Ground state of 17 particles with the Coulomb repulsion 1/r on a prolate spheroid

17 identical classical particles lie on the spheroid ρ² + (z/2)² = 1 (ρ is the distance from the z axis). Each of the 136 pairs adds v = 1/r, with r the straight-line distance. Enclose the lowest energy E₀ over all configurations.

Bounds are rounded outwards (lower ones down, upper ones up). Gaps come from the printed bounds, and shares of the gap are rounded so that they add up.

The tangent in r² at r = 2.92 gives v ≥ 0.51369 − 0.020083r² (rounded outwards). All points lie in a ball of squared radius 4, so Σ_pairs r² ≤ 1156, and E₀ ≥ 46.6. A regular 17-gon at ρ = 1 has the distances 0.367, 0.722, 1.053, 1.347, 1.596, 1.79, 1.924, 1.991. Unrounded, they give v = 2.721, 1.384, 0.9498, 0.7422, 0.6266, 0.5586, 0.5198, 0.5021, so E₀ ≤ 136.1.

The best of 600 numerical descents (point group C2), with its particles grouped by place on the meridian, and with distances and energies from the unrounded positions:
particles | ρ | z | azimuths φ (°) | nearest r | Σv within
1 | 0.142 | 1.98 | 221 | 0.809 | 0
2 | 0.62 | 1.56 to 1.57 | 0 107 | 0.81 to 0.84 | 1.0035
1 | 0.76 | 1.299 | 268 | 0.956 | 0
1 | 0.857 | 1.032 | 191 | 1.045 | 0
1 | 0.942 | 0.669 | 47 | 1.134 | 0
2 | 0.977 | 0.42 to 0.44 | 123 320 | 1.183 | 0.5178
1 | 1 | 0 | 248 | 1.24 | 0
2 | 0.977 | −0.44 to −0.42 | 13 176 | 1.183 | 0.5178
1 | 0.942 | −0.669 | 89 | 1.134 | 0
1 | 0.857 | −1.032 | 305 | 1.045 | 0
1 | 0.76 | −1.299 | 228 | 0.956 | 0
2 | 0.62 | −1.57 to −1.56 | 29 136 | 0.81 to 0.84 | 1.0035
1 | 0.142 | −1.98 | 275 | 0.809 | 0
Pairs between rows add 76.7458. The total, verified and rounded up, gives E₀ ≤ 79.789.

Let K(x, x′) = Σ_m K_m(s, s′) cos m(φ − φ′), s being the place on the meridian. If each K_m is a positive semidefinite form in a few functions of s, then Σ_ij K, with i = j included, is a sum of squares. Subtracting it and sharing the one-body terms among the pairs gives E₀ ≥ 136 min [v − 2K(x, x′) + W(x) + W(x′)] with W = −K(x, x)/16. With functions adapted to the trial configuration above, a semidefinite program picks K at sampled positions, and the minimum is then bounded rigorously on small cells that cover all positions. Its dual, the relaxed optimum, is a pair distribution that no configuration need have. The table gives its (uncertified) particle count and mean z in zones cut midway between the rows above, omitting zones with under 0.01 and merging neighbours whose means nearly coincide. Gaps are relative to 17a|v′(a)| = 16.2, with a = 1.05 the median nearest distance.
functions for m = 0, 1, … | relaxed optimum | lower bound | gap | seconds
5 2 1 | 0.66 at 1.94, 2.89 at 1.74, 1.65 at 1.27, 0.58 at 0.88, 0.01 at 0.66, 0.39 at 0.3, 4.53 at −0.01, 0.88 at −0.42, 0.84 at −1.12, 0.94 at −1.33, 2.96 at −1.73, 0.67 at −1.94 | 73.48 | 39% | 6.6
7 4 3 | 1.31 at 1.9, 1.71 at 1.75, 0.49 at 1.22, 3.23 at 0.88, 0.03 at 0.37, 3.42 at ≈0, 0.03 at −0.43, 3.28 at −0.86, 0.41 at −1.24, 1.72 at −1.74, 1.37 at −1.89 | 77.95 | 11% | 5.9
9 7 5 3 1 | 1.21 at 1.99, 1.37 at 1.55, 1.76 at 1.28, 0.97 at 1.01, 0.94 at 0.7, 1.41 at 0.36, 1.67 at 0.01, 1.48 at −0.38, 0.81 at −0.68, 1.03 at −1, 1.82 at −1.29, 1.33 at −1.56, 1.2 at −1.99 | 79.534 | 1.6% | 6.2
12 10 8 7 5 3 2 | 1 at 1.99, 2.16 at 1.54, 0.88 at 1.34, 0.9 at 1, 1.02 at 0.7, 1.89 at 0.43, 1.34 at −0.01, 1.84 at −0.44, 0.97 at −0.69, 1.02 at −1, 0.75 at −1.34, 2.23 at −1.53, 1 at −1.99 | 79.692 | 0.60% | 11
13 12 12 11 10 8 7 5 3 1 | 0.99 at 1.97, 1.84 at 1.57, 1.42 at 1.31, 0.6 at 1.03, 1.54 at 0.66, 1.35 at 0.41, 1.49 at ≈0, 1.35 at −0.41, 1.55 at −0.65, 0.63 at −1.03, 1.46 at −1.32, 1.8 at −1.58, 0.98 at −1.98 | 79.706 | 0.51% | 27

Of the best kernel's gap of 0.083 (with shares from unrounded values), 34% is the trial's Σ_ij K, led by m = 2 (13%), m = 3 (9%) and m = 1 (8%). Passing from sampled positions to whole cells loses 35%, and the rest is pairs above the minimum.

The number n of particles with |z| < 2 cos(5π/16) ≈ 1.111 is 9 in the trial and 8.16 in the best kernel's relaxed optimum. Adding up the table's zones by their means would give 8.51, but the cut runs through a zone. Once n is fixed, pairs with two, one or no particles there can have separate minima. For n = 9 a new kernel gives 36 × 0.586217 + 72 × 0.586177 + 28 × 0.586031 ≥ 79.717. One more kernel is made for n = 0 to 8 together and one for n = 10 to 17 together (51 s in all), and each n takes the best bound from any kernel, the earlier ones included:
n | E, at least
0 to 1 | 79.706
2 | 79.708
3 | 79.710
4 | 79.711
5 | 79.713
6 | 79.714
7 | 79.715
8 | 79.716
9 | 79.717
10 | 79.718
11 | 79.726
12 | 79.734
13 | 79.741
14 | 79.748
15 | 79.755
16 | 79.761
17 | 79.766
No value of n is ruled out. In all, 79.706 ≤ E₀ ≤ 79.789, a gap of 0.51% against the tangent's 205%.